Blume–Emery–Griffiths model on the bcc lattice, with J₁, J₃, K₁, h and D

The infinite bcc lattice consists of the integer points (x, y, z) with all three coordinates even or all odd, with metric R² = x² + y² + z². Each site has a spin S = 0 or ±1, and H = Σ J SᵢSⱼ + Σ K Sᵢ²Sⱼ² + Σ D Sᵢ² − Σ h Sᵢ, counting each pair once, with couplings labelled by symmetry class.

class | R² | example | pairs per site
1 | 3 | (0,0,0) to (1,1,1) | 4
3 | 8 | (0,0,0) to (2,2,0) | 6

Bound the ground-state energy per site, E₀, for (J₁, J₃, K₁, h, D) = (2, 1, −2, 21, −2), (12, 13, 7, 171, 68), (3, 2, 1, 37, 10), (6, 3, 1, 27, 21), (3, 1, 2, 48, 2), (6, 6, 4, 111, 19) and (3, 1, 3, 7, 1).

With spatial averages M = ⟨S⟩, Q = ⟨S²⟩, C = ⟨SᵢSⱼ⟩ and X = ⟨Sᵢ²Sⱼ²⟩, the energy per site is E = 4J₁C₁ + 6J₃C₃ + 4K₁X₁ − hM + DQ. An inequality that holds in every state of a small cluster can be averaged over all the cluster's symmetry images. That makes it a linear constraint on these moments in any configuration, periodic or not. Below, a, b, c, … are the values on a cluster's sites, in order, and brackets give the classes of their pairs. Each step adds a constraint that the last optimum violates, and minimizes E again. The steps were picked from a wider search, with the final certificate known.

For (2, 1, −2, 21, −2), E = −21M − 2Q + 8C₁ + 6C₃ − 8X₁. Term by term, E ≥ −45 at the moments (M, Q, C₁, C₃, X₁) = (1, 1, −1, −1, 1).
On the pair a (0,0,0), b (1,1,1) [in class 1], the integer N = a+b has ⟨N⟩ = 2M and ⟨N²⟩ = 2Q + 2C₁, so (N−1)(N−2) ≥ 0 gives L₁ = 1 − 3M + Q + C₁ ≥ 0. It was −2 at the last optimum; now linear programming gives E ≥ −31 at (1/3, 1, −1, −1, 1).
On (0,0,0), (2,2,0) [in class 3], (a+b)(a+b−1) ≥ 0 gives L₂ = −M + Q + C₃ ≥ 0. It was −1/3; now E ≥ −29 at (1/3, 1, −1, −2/3, 1).
On the sites of L₁, (a+b)(a+b−1) ≥ 0 gives L₃ = −M + Q + C₁ ≥ 0. It was −1/3; now E ≥ −55/2 at (1/2, 1, −1/2, −1/2, 1).
On the sites of L₁, −a − b + a² + b² + ab − a²b² ≥ 0 in all 3² states, so L₄ = −2M + 2Q + C₁ − X₁ ≥ 0. It was −1/2; now E ≥ −24 at (0, 1, −1, −1, 1).
On the triangle a (0,0,0), b (2,2,0), c (1,1,1) [ac, bc in class 1; ab in 3], (a+b+c)(a+b+c−1) ≥ 0 gives L₅ = −3M + 3Q + 4C₁ + 2C₃ ≥ 0. It was −3; now E ≥ −165/7 at (3/7, 1, −1/7, −4/7, 1).
On the sites of L₂, −a − b + ab ≥ −1 in all 3² states, so L₆ = 1 − 2M + C₃ ≥ 0. It was −3/7; now E ≥ −65/3 at (1/3, 1, −1/3, −1/3, 1).
On the tetrahedron a (2,0,0), b (0,2,0), c (1,1,1), d (0,0,2) [ac, bc, cd in 1; ab, ad, bd in 3], N = a+b+c+d has ⟨N⟩ = 4M and ⟨N²⟩ = 4Q + 6C₁ + 6C₃, so (N−1)(N−2) ≥ 0 gives L₇ = 1 − 6M + 2Q + 3C₁ + 3C₃ ≥ 0. It was −1; now E ≥ −41/2 at (1/2, 1, 0, 0, 1).
On the centred tetrahedron a (0,0,0), b (2,2,0), c (1,1,1), d (2,0,2), e (0,2,2) [ac, bc, cd, ce in 1; ab, ad, ae, bd, be, de in 3], N = a+b+c+d+e has ⟨N⟩ = 5M and ⟨N²⟩ = 5Q + 8C₁ + 12C₃, so (N−2)(N−3) ≥ 0 gives L₈ = 6 − 25M + 5Q + 8C₁ + 12C₃ ≥ 0. It was −3/2; now E ≥ −99/5 at (3/5, 1, 1/5, 1/5, 1).
The certificate is E + 99/5 = (64/15)L₄ + (2/5)L₆ + (7/15)L₈ + (193/15)(1 − Q) + (56/15)(1 − X₁), in which no term is negative. From above, a search of periodic cells suggests S = −1 where 2x + z ≡ 0 mod 5; otherwise S = +1 (5-site cell). Per cell SᵢSⱼ sums to 4 over 20 and 6 over 30 pairs, which matches the optimum, so E₀ = −99/5.
Relative to the ordering energy (a uniformly random configuration’s energy minus this one’s), −44/9 + 99/5 = 671/45, the gap went 169%, 75%, 62%, 52%, 28%, 25%, 13%, 4.7%, 0, and dropping one constraint reopens it to 12% (L₄), 1.3% (L₆) or 4.7% (L₈). The simpler choice of S = −1 where z ≡ 0 mod 3; otherwise S = +1 (3-site cell) has moments (1/3, 1, −1/3, 1/9, 1), so the certificate's nonzero terms are L₆ = 4/9 and L₈ = 4/3, and it lies (2/5)·(4/9) + (7/15)·(4/3) = 4/5 above the lower bound.

For (12, 13, 7, 171, 68), E = −171M + 68Q + 48C₁ + 78C₃ + 28X₁. With L₁ to L₈, E ≥ −903/26 at (17/26, 9/26, 8/13, 4/13, 0).
On (0,0,0), (a)(a−1) ≥ 0 gives L₉ = −M + Q ≥ 0. It was −4/13; now E ≥ −419/14 at (5/14, 5/14, 1/7, 0, 0).
On the regular tetrahedron a (0,0,0), b (2,2,0), c (2,0,2), d (0,2,2) [all pairs in class 3], N = a+b+c+d has ⟨N⟩ = 4M and ⟨N²⟩ = 4Q + 12C₃, so (N−1)(N−2) ≥ 0 gives L₁₀ = 1 − 6M + 2Q + 6C₃ ≥ 0. It was −3/7; now E ≥ −143/5 at (2/5, 2/5, 1/10, 1/10, 0).
On the sites of L₁, −ab + a²b² ≥ 0 in all 3² states, so L₁₁ = −C₁ + X₁ ≥ 0. It was −1/10; now E ≥ −129/5 at (2/5, 2/5, 1/10, 1/10, 1/10).
The certificate is E + 129/5 = (126/5)L₇ + (1/20)L₈ + (67/4)L₉ + (3/10)L₁₀ + 28L₁₁. Take S = +1 where 2x + z ≡ 0, 1 mod 5; otherwise S = 0 (5-site cell). Per cell SᵢSⱼ sums to 2 over 20 and 3 over 30 pairs, which matches the optimum, so E₀ = −129/5.
Relative to the ordering energy, 520/9 + 129/5 = 3761/45, the gap went 11%, 4.9%, 3.4%, 0, and dropping one constraint reopens it to 5.0% (L₇), 0.090% (L₈), 0.15% (L₁₀) or 3.4% (L₁₁). Dropping just L₉ costs nothing. For general couplings the multipliers are (12J₁ + 8J₃ + 12K₁ − 2h + 2D)/5 on L₇, (3h − 8J₁ − 12J₃ − 8K₁ − 3D)/20 on L₈, (h + 3D − 8J₁ − 12J₃ − 8K₁)/4 on L₉, (14J₃ + D − 4J₁ − 4K₁ − h)/10 on L₁₀ and 4K₁ on L₁₁. Varying h alone, the proof holds for 512/3 ≤ h ≤ 174.

For (3, 2, 1, 37, 10), E = −37M + 10Q + 12C₁ + 12C₃ + 4X₁. With L₁ to L₁₁, E ≥ −19/2 at (1/2, 1/2, 0, 1/3, 0).
On the sites of L₈, N = a+b+2c+d+e has ⟨N⟩ = 6M and ⟨N²⟩ = 8Q + 16C₁ + 12C₃, so (N−3)(N−4) ≥ 0 gives L₁₂ = 6 − 21M + 4Q + 8C₁ + 6C₃ ≥ 0. It was −1/2; now E ≥ −80/9 at (4/9, 4/9, 0, 7/27, 0).
On the sites of L₈, N = a+b+2c+d+e has ⟨N⟩ = 6M and ⟨N²⟩ = 8Q + 16C₁ + 12C₃, so (N−2)(N−3) ≥ 0 gives L₁₃ = 3 − 15M + 4Q + 8C₁ + 6C₃ ≥ 0. It was −1/3; now E ≥ −17/2 at (1/2, 1/2, 0, 5/12, 0).
The certificate is E + 17/2 = 2L₉ + 4L₁₁ + (5/6)L₁₂ + (7/6)L₁₃. Take S = +1 where 3x − z ≡ 0, 2 mod 8; otherwise S = 0 (4-site cell). Per cell SᵢSⱼ sums to 2 over 16 and 6 over 24 pairs, and the moments are (1/2, 1/2, 1/8, 1/4, 1/8), so E₀ = −17/2.
Relative to the ordering energy, 76/9 + 17/2 = 305/18, the gap went 5.9%, 2.3%, 0, and dropping one constraint reopens it to 3.0% (L₁₁), 2.1% (L₁₂) or 2.3% (L₁₃). Dropping just L₉ costs nothing. The simpler choice of S = +1 where z ≡ 0 mod 3; otherwise S = 0 (3-site cell) has moments (1/3, 1/3, 0, 1/9, 0), so the certificate's nonzero term is L₁₂ = 1, and it lies (5/6)·1 = 5/6 above the lower bound.

For (6, 3, 1, 27, 21), E = −27M + 21Q + 24C₁ + 18C₃ + 4X₁. With L₁ to L₁₃, E ≥ −3/2 at (1/4, 1/4, 0, 0, 0).
On the sites of L₈, N = a+b+2c+d+e has ⟨N⟩ = 6M and ⟨N²⟩ = 8Q + 16C₁ + 12C₃, so (N−1)(N−2) ≥ 0 gives L₁₄ = 1 − 9M + 4Q + 8C₁ + 6C₃ ≥ 0. It was −1/4; now E ≥ −6/5 at (1/5, 1/5, 0, 0, 0).
The certificate is E + 6/5 = (24/5)L₂ + (12/5)L₃ + 3L₅ + (6/5)L₁₄ + 4X₁. Take S = +1 where 2x + z ≡ 0 mod 5; otherwise S = 0 (5-site cell). Per cell SᵢSⱼ sums to 0 over 20 and 0 over 30 pairs, which matches the optimum, so E₀ = −6/5.
Relative to the ordering energy, 142/9 + 6/5 = 764/45, the gap went 1.8%, 0, and dropping one constraint reopens it to 0.43% (L₂), 11% (L₅) or 1.8% (L₁₄). Dropping just L₃ costs nothing. As Q = 1/5 + (8/15)L₂ + (4/15)L₃ + (1/3)L₅ − (1/5)L₁₄, any configuration within ε of E₀ has 1/5 − (1/6)ε ≤ Q ≤ 1/5 + (1/9)ε.

For (3, 1, 2, 48, 2), E = −48M + 2Q + 12C₁ + 6C₃ + 8X₁. With L₁ to L₁₄, E ≥ −26 at (2/3, 1, 0, 2/3, 0).
On the sites of L₁, −a² − b² + a²b² ≥ −1 in all 3² states, so L₁₅ = 1 − 2Q + X₁ ≥ 0. It was −1; now E ≥ −238/11 at (8/11, 8/11, 5/11, 5/11, 5/11).
On the sites of L₇, N = a+b+c+d has ⟨N⟩ = 4M and ⟨N²⟩ = 4Q + 6C₁ + 6C₃, so (N−2)(N−3) ≥ 0 gives L₁₆ = 3 − 10M + 2Q + 3C₁ + 3C₃ ≥ 0. It was −1/11; now E ≥ −43/2 at (3/4, 3/4, 1/2, 1/2, 1/2).
On the sites of L₈, N = a+b+c+d+e has ⟨N⟩ = 5M and ⟨N²⟩ = 5Q + 8C₁ + 12C₃, so (N−3)(N−4) ≥ 0 gives L₁₇ = 12 − 35M + 5Q + 8C₁ + 12C₃ ≥ 0. It was −1/2; now E ≥ −64/3 at (2/3, 2/3, 1/3, 4/9, 1/3).
The certificate is E + 64/3 = (359/36)L₁ + (95/36)L₁₁ + (1/6)L₁₂ + (193/36)L₁₅ + (5/12)L₁₇. Take S = 0 where z ≡ 0 mod 3; otherwise S = +1 (3-site cell). Per cell SᵢSⱼ sums to 4 over 12 and 8 over 18 pairs, which matches the optimum, so E₀ = −64/3.
Relative to the ordering energy, 44/9 + 64/3 = 236/9, the gap went 18%, 1.2%, 0.64%, 0, and dropping one constraint reopens it to 18% (L₁₅) or 0.64% (L₁₇). Dropping just L₁, L₁₁ or L₁₂ costs nothing. The simpler choice of S = +1 where x ≡ 0 mod 2; otherwise S = 0 (2-site cell) has moments (1/2, 1/2, 0, 1/2, 0), so the certificate's nonzero terms are L₁₂ = 1/2 and L₁₇ = 3, and it lies (1/6)·(1/2) + (5/12)·3 = 4/3 above the lower bound.

For (6, 6, 4, 111, 19), E = −111M + 19Q + 24C₁ + 36C₃ + 16X₁. With L₁ to L₁₇, E ≥ −3086/95 at (3/5, 61/95, 27/95, 167/570, 27/95).
On the centred tetrahedron a (0,0,0), b (2,2,0), c (1,1,1), d (2,0,2), e (0,2,2), add these lines, whose means follow the arrows:
  −2c − 6(a + b + d + e) → −26M
  −8c² → −8Q
  ac + bc + cd + ce → 4C₁
  2(ab + ad + ae + bd + be + de) → 12C₃
  3(a²c² + b²c² + c²d² + c²e²) → 12X₁
Over 3⁵ states the least sum is −12, so L₁₈ = 6 − 13M − 4Q + 2C₁ + 6C₃ + 6X₁ ≥ 0. It was −32/95; now E ≥ −162/5 at (3/5, 3/5, 3/10, 3/10, 3/10).
The certificate is E + 162/5 = 8L₄ + (3/5)L₈ + 14L₉ + (2/5)L₁₇ + 4L₁₈. Take S = 0 where 2x + z ≡ 0, 1 mod 5; otherwise S = +1 (5-site cell). Per cell SᵢSⱼ sums to 6 over 20 and 9 over 30 pairs, which matches the optimum, so E₀ = −162/5.
Relative to the ordering energy, 178/9 + 162/5 = 2348/45, the gap went 0.16%, 0, and dropping one constraint reopens it to 0.51% (L₈) or 0.16% (L₁₈). Dropping just L₄, L₉ or L₁₇ costs nothing. For general couplings the multipliers are 6J₁ − 6J₃ + 2K₁ on L₄, (2J₁ + 13J₃ + 2K₁ − h + D)/10 on L₈, (6J₃ + 5K₁ + 2D − 11J₁)/2 on L₉, (h − 7J₁ − 3J₃ − 7K₁ − D)/10 on L₁₇ and J₁ − J₃ + K₁ on L₁₈. Varying h alone, the proof holds for 107 ≤ h ≤ 117. Below 107 the structure is beaten by S = +1 where 3x − z ≡ 0, 2 mod 8; otherwise S = 0 (4-site cell), with moments (1/2, 1/2, 1/8, 1/4, 1/8). Above 117 it is beaten by S = 0 where z ≡ 0 mod 3; otherwise S = +1 (3-site cell), with moments (2/3, 2/3, 1/3, 4/9, 1/3).

For (3, 1, 3, 7, 1), E = −7M + Q + 12C₁ + 6C₃ + 12X₁. With L₁ to L₁₈, E ≥ −6 at (−1, 1/2, −1, −1/4, 0).
On the sites of L₁, ab + a²b² ≥ 0 in all 3² states, so L₁₉ = C₁ + X₁ ≥ 0. It was −1; now E ≥ −187/104 at (15/52, 53/104, −1/52, −5/104, 1/52).
On a (1,−1,−1), b (−1,1,−1), c (0,0,0), d (2,2,0), e (−1,−1,1), f (1,1,1), g (2,0,2), k (0,2,2), add:
  −3(a + b + d + e + g + k) − 4(c + f) → −26M
  a² + b² + d² + e² + g² + k² → 6Q
  4cf + 2(ac + bc + ce + df + fg + fk) → 16C₁
  2(ab + ae + af + be + bf + cd + cg + ck + dg + dk + ef + gk) → 24C₃
  2(a²c² + b²c² + c²e² + d²f² + f²g² + f²k²) → 12X₁
Over 3⁸ states the least sum is −4, so L₂₀ = 2 − 13M + 3Q + 8C₁ + 12C₃ + 6X₁ ≥ 0. It was −87/104; now E ≥ −37/26 at (9/26, 1/2, 0, 1/12, 0).
On a (1,1,−1), b (0,0,0), c (2,0,0), d (0,2,0), e (1,−1,1), f (−1,1,1), g (1,1,1), k (0,0,2), add:
  −4(a + c + d + e + f + k) → −24M
  −2(b² + g²) → −4Q
  4(ac + ad + ce + df + ek + fk) + ab + be + bf + bg + cg + dg + gk → 31C₁
  2(ae + af + cd + ck + dk + ef) → 12C₃
  3(a²b² + b²e² + b²f² + c²g² + d²g² + g²k²) + 2(a²c² + a²d² + c²e² + d²f² + e²k² + f²k²) − b²g² → 29X₁
Over 3⁸ states the least sum is −8, so L₂₁ = 8 − 24M − 4Q + 31C₁ + 12C₃ + 29X₁ ≥ 0. It was −17/13; now E ≥ −15/11 at (5/22, 1/2, 0, −1/22, 0).
On the sites of L₂₀, add:
  −3(a + b + c + d + e + f + g + k) → −24M
  a² + b² + d² + e² + g² + k² − (c² + f²) → 4Q
  3cf + ac + bc + ce + df + fg + fk → 9C₁
  2(ab + ae + af + be + bf + cd + cg + ck + dg + dk + ef + gk) → 24C₃
  3(a²c² + b²c² + c²e² + d²f² + f²g² + f²k²) + c²f² → 19X₁
Over 3⁸ states the least sum is −4, so L₂₂ = 4 − 24M + 4Q + 9C₁ + 24C₃ + 19X₁ ≥ 0. It was −6/11; now E ≥ −4/3 at (1/3, 1/3, 0, 1/9, 0).
The certificate is E + 4/3 = (4/189)L₁₄ + (1363/189)L₁₉ + (17/63)L₂₀ + (1/18)L₂₁ + (31/378)L₂₂. Take S = +1 where z ≡ 0 mod 3; otherwise S = 0 (3-site cell). Per cell SᵢSⱼ sums to 0 over 12 and 2 over 18 pairs, which matches the optimum, so E₀ = −4/3.
Relative to the ordering energy, 6 + 4/3 = 22/3, the gap went 64%, 6.3%, 1.2%, 0.41%, 0, and dropping one constraint reopens it to 58% (L₁₉), 1.5% (L₂₀), 1.1% (L₂₁) or 0.41% (L₂₂). Dropping just L₁₄ costs nothing. The simpler choice of S = +1 where x ≡ 0 mod 2; otherwise S = 0 (2-site cell) has moments (1/2, 1/2, 0, 1/2, 0), so the certificate's nonzero terms are L₁₄ = 3/2, L₂₀ = 3 and L₂₂ = 6, and it lies (4/189)·(3/2) + (17/63)·3 + (31/378)·6 = 4/3 above the lower bound.

The searches whose results were kept took 2 s.